Certified correlations of the spin-½ XYZ J₁–J₂ chain with a field along z

Each site n ∈ ℤ has a spin Sₙ of length ½ (ħ = 1), and

H = Σₙ [SˣₙSˣₙ₊₁ + 0.5 (SʸₙSʸₙ₊₁ + SʸₙSʸₙ₊₂) − 0.5 (SᶻₙSᶻₙ₊₁ + SᶻₙSᶻₙ₊₂ + Sᶻₙ) + SˣₙSˣₙ₊₂].

Bound the mean of O = SˣₙSˣₙ₊₁, averaged over n, in every ground state, and then other correlations.

Bounds are rounded outwards (lower ones down, upper ones up). Widths come from the printed bounds.

The spectrum of O runs from −0.25 to 0.25. A matrix-product state of bond dimension χ = 32 has energy at most U = −0.51 per site. A ground state of H is a trial state for H + tΣₙO, so if that operator's energy is at least L(t), then t⟨O⟩ ≥ L(t) − U.

For t = 1, that operator is the sum of the translates of

K = Sˣ₁Sˣ₂ + Sˣ₂Sˣ₃ + 0.25 Sʸ₁Sʸ₂ + 0.25 Sʸ₂Sʸ₃ − 0.25 Sᶻ₁Sᶻ₂ − 0.25 Sᶻ₂Sᶻ₃ + Sˣ₁Sˣ₃ + 0.5 Sʸ₁Sʸ₃ − 0.5 Sᶻ₁Sᶻ₃ − 0.05 Sᶻ₁ − 0.4 Sᶻ₂ − 0.05 Sᶻ₃.

The sectors of K begin at −0.560 for even parity under Π(−1)^(s − m) and −0.45 for odd. So ⟨O⟩ ≥ (−0.560 + 0.51)/1 ≥ −0.050.

For t = −0.5, take

K = 0.25 Sˣ₁Sˣ₂ + 0.25 Sˣ₂Sˣ₃ + 0.25 Sʸ₁Sʸ₂ + 0.25 Sʸ₂Sʸ₃ − 0.25 Sᶻ₁Sᶻ₂ − 0.25 Sᶻ₂Sᶻ₃ + Sˣ₁Sˣ₃ + 0.5 Sʸ₁Sʸ₃ − 0.5 Sᶻ₁Sᶻ₃ − 0.35 Sᶻ₁ + 0.2 Sᶻ₂ − 0.35 Sᶻ₃.

The sectors of K begin at −0.517 for even parity and −0.509 for odd. The lowest is a root of 1600λ³ − 560λ² − 467λ + 129. So ⟨O⟩ ≤ (−0.517 + 0.51)/(−0.5) ≤ 0.014.

Averaged over translations, any state's density matrix on S₁…S₇ has equal marginals on its first and last six spins. Minimizing the energy over all such matrices, at round values of t picked with hindsight from the optimization below, gives:

t | L(t) | ⟨O⟩
−0.5 | −0.508 | ≤ −0.004
−0.2 | −0.5088 | ≤ −0.006
−0.1 | −0.5098 | ≤ −0.002
0.1 | −0.5128 | ≥ −0.028
0.2 | −0.5148 | ≥ −0.024
0.5 | −0.523 | ≥ −0.026

With t optimized for each side, and shown rounded, the interval closes as follows. Each row rests on separate certificates, which are not printed. Widths are fractions of the operator's spectral range.

cluster | L(0) | best t (lower, upper) | ⟨O⟩ | width | time
S₁S₂S₃ | −0.5198 | 0.95, −0.61 | −0.050 to 0.013 | 13% | 0.06 s
S₁…S₄ | −0.5161 | 0.449, −0.81 | −0.032 to 0.012 | 8.8% | 0.06 s
S₁…S₅ | −0.5134 | 0.50, −0.39 | −0.032 to −0.001 | 6.2% | 0.07 s
S₁…S₆ | −0.5112 | 0.23, −0.23 | −0.024 to −0.003 | 4.2% | 0.2 s
S₁…S₇ | −0.5112 | 0.25, −0.26 | −0.024 to −0.006 | 3.6% | 2 s

Without any U, S₁…S₇ allows −0.25 to 0.25; with U = −0.49999 (χ = 1), −0.044 to 0.013; with U = −0.5067 (χ = 2), −0.033 to 0.003.

The same method bounds other means. The last two columns, from the density matrix that gives L(0) and from the trial state, are uncertified.

operator | spectral range | proved on S₁…S₇ | width | at L(0) | trial state
SˣₙSˣₙ₊₁ | 0.5 | −0.024 to −0.006 | 3.6% | −0.015 | −0.015
SʸₙSʸₙ₊₁ | 0.5 | 0.005 to 0.027 | 4.4% | 0.016 | 0.016
SᶻₙSᶻₙ₊₁ | 0.5 | 0.233 to 0.247 | 2.8% | 0.241 | 0.243
SˣₙSˣₙ₊₂ | 0.5 | −0.044 to −0.016 | 5.6% | −0.030 | −0.025
SʸₙSʸₙ₊₂ | 0.5 | 0.015 to 0.037 | 4.4% | 0.026 | 0.023
SᶻₙSᶻₙ₊₂ | 0.5 | 0.2377 to 0.2471 | 1.9% | 0.2432 | 0.2447
Sᶻₙ | 1 | 0.481 to 0.496 | 1.5% | 0.490 | 0.492
SˣₙSˣₙ₊₃ | 0.5 | 0.003 to 0.027 | 4.8% | 0.016 | 0.011
SᶻₙSᶻₙ₊₃ | 0.5 | 0.233 to 0.246 | 2.6% | 0.241 | 0.243

These averages over n have consequences. The term 0.5 SʸₙSʸₙ₊₁ has a positive mean energy, at least 0.0025. The term 0.5 SʸₙSʸₙ₊₂ has a positive mean energy, at least 0.0075.